Temple and Schur bounds for V₄ as a triangle with a dangling site

Sites 1, 2, 3 are V³⁺ (s = 1); site 4 is V⁴⁺ (s = 1/2). H = Σ J Sᵢ·Sⱼ over 4 bonds (model values, cm⁻¹):
J = 40 on 3–4
J = 22 on 2–3
J = 20 on 1–2, 1–3
Bound E(S), the lowest energy of total spin S, and find the ground state's spin.

Bounds are rounded outwards (lower ones down, upper ones up), and the squared elements w and the terms of Schur's sum are rounded up. Errors and differences come from the printed numbers.

With S(…) summing spins, H is H₀ = 20 S₁·S₂ + 22 S(1,2,4)·S₃ plus V = −2 S₁·S₃ + 18 S₃·S₄. If S(1,2) and S(1,2,4) have spins a and b, H₀ has Kambe's levels ε = 10 a(a+1) − 11 b(b+1) + 11 S(S+1) − 62. Piece by piece,
  −2 S₁·S₃ ≥ −2×1×1 = −2
  18 S₃·S₄ ≥ −18×(1/2)×(1 + 1) = −18
So V ≥ −2 − 18 = −20.

By Weyl, a sector's nth level is at least its nth ε − 20; ρ is this bound for n = 2. Its first Kambe state has ⟨H⟩ = η ≥ E, where each bond of V adds J × projection factors × the dot product of the groups it joins. V's squared elements w to other states follow from 6j symbols, and only nonzero ones are listed. Temple gives E ≥ η − Σw/(ρ − η) if η < ρ. The Schur complement gives E ≥ L if L < ρ and Σ w/(ε − 20 − L) ≤ η − L.

S = 1/2, 4 multiplets: (a, b) = (1, 3/2) at ε = −75, (0, 1/2) at −62, (1, 1/2) at −42, (2, 3/2) at −35.
  η = −75 − 2×(1/3)×(−5/2) + 18×(1/3)×(−5/2) = −265/3, between −88.334 and −88.333, and ρ = −82.
  To (0, 1/2) at −62: w = 2²×4/9 < 1.778
  To (1, 1/2) at −42: w = (−2 − 2×18)²×1/18 < 80.23
  To (2, 3/2) at −35: w = 2²×5/36 < 0.5556
  Temple: E ≥ −88.334 − 82.5636/6.333 ≥ −101.38, worse than Weyl's −95.
  Schur: L = −91.29 works, as 1.778/9.29 + 80.23/29.29 + 0.5556/36.29 ≤ 0.192 + 2.74 + 0.016 = 2.948 ≤ 2.956.

S = 3/2, 5 multiplets: (a, b) = (2, 5/2) at ε = −57, (1, 3/2) at −42, (0, 1/2) at −29, (1, 1/2) at −9, …
  η = −57 − 2×(2/5)×(−7/2) + 18×(1/5)×(−7/2) = −66.8, and ρ = −62.
  To (1, 3/2) at −42: w = 2²×9/20 = 1.8
  To (2, 3/2) at −2: w = (−2 − 2×18)²×9/100 = 129.96
  Temple: E ≥ −66.8 − 131.76/4.8 ≥ −94.25, worse than Weyl's −77.
  Schur: L = −69.76 works, as 1.8/7.76 + 129.96/47.76 ≤ 0.232 + 2.722 = 2.954 ≤ 2.96.

Diagonalization certifies −90.063 ≤ E(1/2) ≤ −90.062. Errors from that upper end, relative to η − E ≈ −88.333 + 90.062 = 1.729, with Schur and Ritz keeping the lowest Kambe states exactly:
  Weyl: ≥ −95 (286%)
  Temple: ≥ −101.38 (655%)
  1 state: ≥ −91.29 (71%), ≤ −88.333 (100%)
  2 states: ≥ −91.40 (77%), ≤ −88.54 (88%)
  3 states: ≥ −90.074 (0.69%), ≤ −90.050 (0.69%)
Schur's bound holds at every size, but need not rise with it.
Second-order perturbation theory, −88.333 − 1.778/13 − 80.23/33 − 0.5556/40 ≈ −90.91, is too low by 49% of η − E.

For other spins Weyl gives E(5/2) ≥ −22 from (2, 5/2), E(7/2) ≥ 55 from (2, 5/2). So S = 1/2 is lowest, by between −69.76 + 90.062 = 20.302 and −66.8 + 90.063 = 23.263 cm⁻¹.